Is there a gap in a qubit chain with the moves 001 ↔ 100 and 011 ↔ 110?

Each site of an infinite chain has the states |0⟩, |1⟩, and H = Σhᵢ, where hᵢ acts on 3 consecutive sites as P₁ + P₂ + (1/2)P₃, with orthogonal projectors on
P₁: 2|001⟩ − |100⟩
P₂: 2|011⟩ − |110⟩
P₃: the span of |010⟩, |101⟩
Bound Δ, the infimum of the positive spectrum over all finite defects and domain walls between zero-energy states.

All bounds are rounded outwards (lower ones down, upper ones up). The percentage width comes from the printed bounds, as does the percentage after “at least”, which is rounded down.

The moves conserve the count N(1). Up to period 3, the repeating patterns on which no term acts are 0 and 1.

Upper bounds. H maps a finite defect in such patterns only to other shapes and positions of it, and any positive level among these is at least Δ (z is the Bloch phase per step, tried at ±1). A search of hundreds of defects for low levels gave these examples:
- …000 1 000… only hops, in steps of 2. On it 10H = 15 − 4z − 4z⁻¹. At z = 1 this is 7/10.
- …111 000… reaches more than 1000 shapes. Keeping 3, 10, 40, 200, 1000 of them, always adding the narrowest neighbour (widths up to 3, 5, 8, 10, 13), and minimizing ⟨H²⟩/⟨H⟩, which ignores zero modes, gives Δ ≤ 0.473, 0.239, 0.173, 0.1664, 0.1657.

On 4 sites, h₁+h₂ splits the strings on which it acts into connected classes:
0001 0100 (and 1 more with this spectrum): [[8,−4], [−4,7]]/10, characteristic polynomial 10x² − 15x + 4, eigenvalues (15 − √65)/20, (15 + √65)/20
0010 1000 (and 1 more with this spectrum): [[13,−4], [−4,2]]/10, characteristic polynomial 10x² − 15x + 1, eigenvalues (15 − √185)/20, (15 + √185)/20
0011 0110 1001 1100: [[8,−2,−2,0], [−2,5,0,−2], [−2,0,5,−2], [0,−2,−2,2]]/5, eigenvalues 0, 1 (×2), 2
0101 (and 1 more with this spectrum): 1

On 5 sites, h₁+h₂+h₃ has these classes:
00001 00100 10000 (and 1 more with this spectrum): [[8,−4,0], [−4,15,−4], [0,−4,2]]/10, characteristic polynomial 50x³ − 125x² + 67x − 4, eigenvalues 0.0681, 0.664, 1.77
00010 01000 (and 1 more with this spectrum): [[13,−4], [−4,7]]/10, eigenvalues 1/2, 3/2
00011 00110 01001 01100 10010 11000 (and 1 more with this spectrum): [[16,−4,−4,0,0,0], [−4,18,0,−4,−4,0], [−4,0,15,−4,0,0], [0,−4,−4,12,0,−4], [0,−4,0,0,15,−4], [0,0,0,−4,−4,4]]/10, characteristic polynomial (2x − 3)(1250x⁵ − 8125x⁴ + 18975x³ − 19000x² + 7232x − 416), eigenvalues 0.0693, 0.808, 1.30, 3/2, …
00101 10001 10100 (and 1 more with this spectrum): [[9,−2,0], [−2,5,−2], [0,−2,6]]/5, eigenvalues 3/5, 7/5, 2
01010 (and 1 more with this spectrum): 3/2

A short certificate, checked exactly, is M = 0.2{h₁,h₂} + 0.3{h₂,h₃} + 0.3{h₃,h₄} + 0.2{h₄,h₅} + 0.3{h₁,h₃} + 0.37{h₂,h₄} + 0.33{h₃,h₅} + 0.5{h₁,h₄} + 0.5{h₂,h₅} + {h₁,h₅} + ΣᵢΣ_P aᵢ(P) g(P) Pᵢ ≥ 0, where h = Σg(P) P:
projector | g | a₁, a₂, a₃, a₄, a₅ | g − Σa
P₁ | 1 | 0.15, 0.2, 0.35, 0.15, 0.09 | 0.06
P₂ | 1 | 0.07, 0.15, 0.35, 0.22, 0.15 | 0.06
P₃ | 1/2 | −0.03, 0.14, 0.22, 0.14, −0.03 | 0.06
The anticommutators have total weight 1 at each distance up to 4, as in H², and farther terms commute and have products ≥ 0. So the translates of M add up to at most H² − 0.06H, and Δ ≥ 0.06.

Lower bounds. Let εₘ be the least nonzero level of m consecutive terms with open ends. Terms more than 2 apart commute, so their products are ≥ 0, and ‖h‖ ≤ 1. Squaring the block and adding its translates, as Knabe did, then gives Δ ≥ (mεₘ − 2²)/(m − 2), which no length below makes positive. More flexibly, a semidefinite program makes Σᵢⱼhᵢhⱼ/(m − |i − j|) − γΣhᵢ/m + Y⊗1 − 1⊗Y ≥ 0 on the block, where Y acts on the excited states of m − 1 terms, within each class of strings that they connect. Over all translates Y cancels and only distant products are missing, so H² ≥ γH and Δ ≥ γ.
m | largest matrix | εₘ ≥ | in the class of | unknowns in Y | γ | seconds
3 | 6 | 0.0681 | 00001 | 20 | fails (≈ −0.071) | 0.02
4 | 9 | 0.0762 | 000010 | 74 | 0.0913 | 0.06
5 | 18 | 0.0760 | 0000001 | 230 | 0.139 | 0.2
6 | 36 | 0.0768 | 00000010 | 762 | 0.1568 | 0.4
7 | 60 | 0.0768 | 000000001 | 2576 | 0.1619 | 4
8 | 100 | 0.0769 | 0000000010 | – | not run | 0.08
9 | 200 | 0.0769 | 00000000001 | – | not run | 0.2

What mattered at m = 6. Each version of that inequality is limited by a worst block state (uncertified), whose products at distance 0, 1, … add up to about the best γ, in units of its energy. With Y = 0 it has 20, 26, 4, 4, 26, 20% of its energy on successive terms (averaged over degenerate states), whereas Y forces equal shares.
version | % of its energy in the leading parts of h | products by distance | γ
Y = 0 | P₃: 55, P₁: 22, P₂: 22 (100% in all before rounding) | 0.724, −0.620, −0.186, ≈0, ≈0, ≈0 | none
no products beyond distance 2 | P₃: 60, P₁: 20, P₂: 20 | 0.7023, −0.4114, −0.2703 | 0.0205
full | P₃: 54, P₁: 23, P₂: 23 | 0.727, −0.434, −0.264, 0.093, 0.027, 0.008 | 0.1568

So 0.1619 ≤ Δ ≤ 0.1657, a width of 2.3% of the upper bound. The level ε₉ ≤ 0.0770, with 17, 28, 2, 3, <1, 3, 2, 28, 17% of its energy on successive terms (averaged over its degenerate states), lies at least 52% below Δ: the ends put it inside the bulk gap.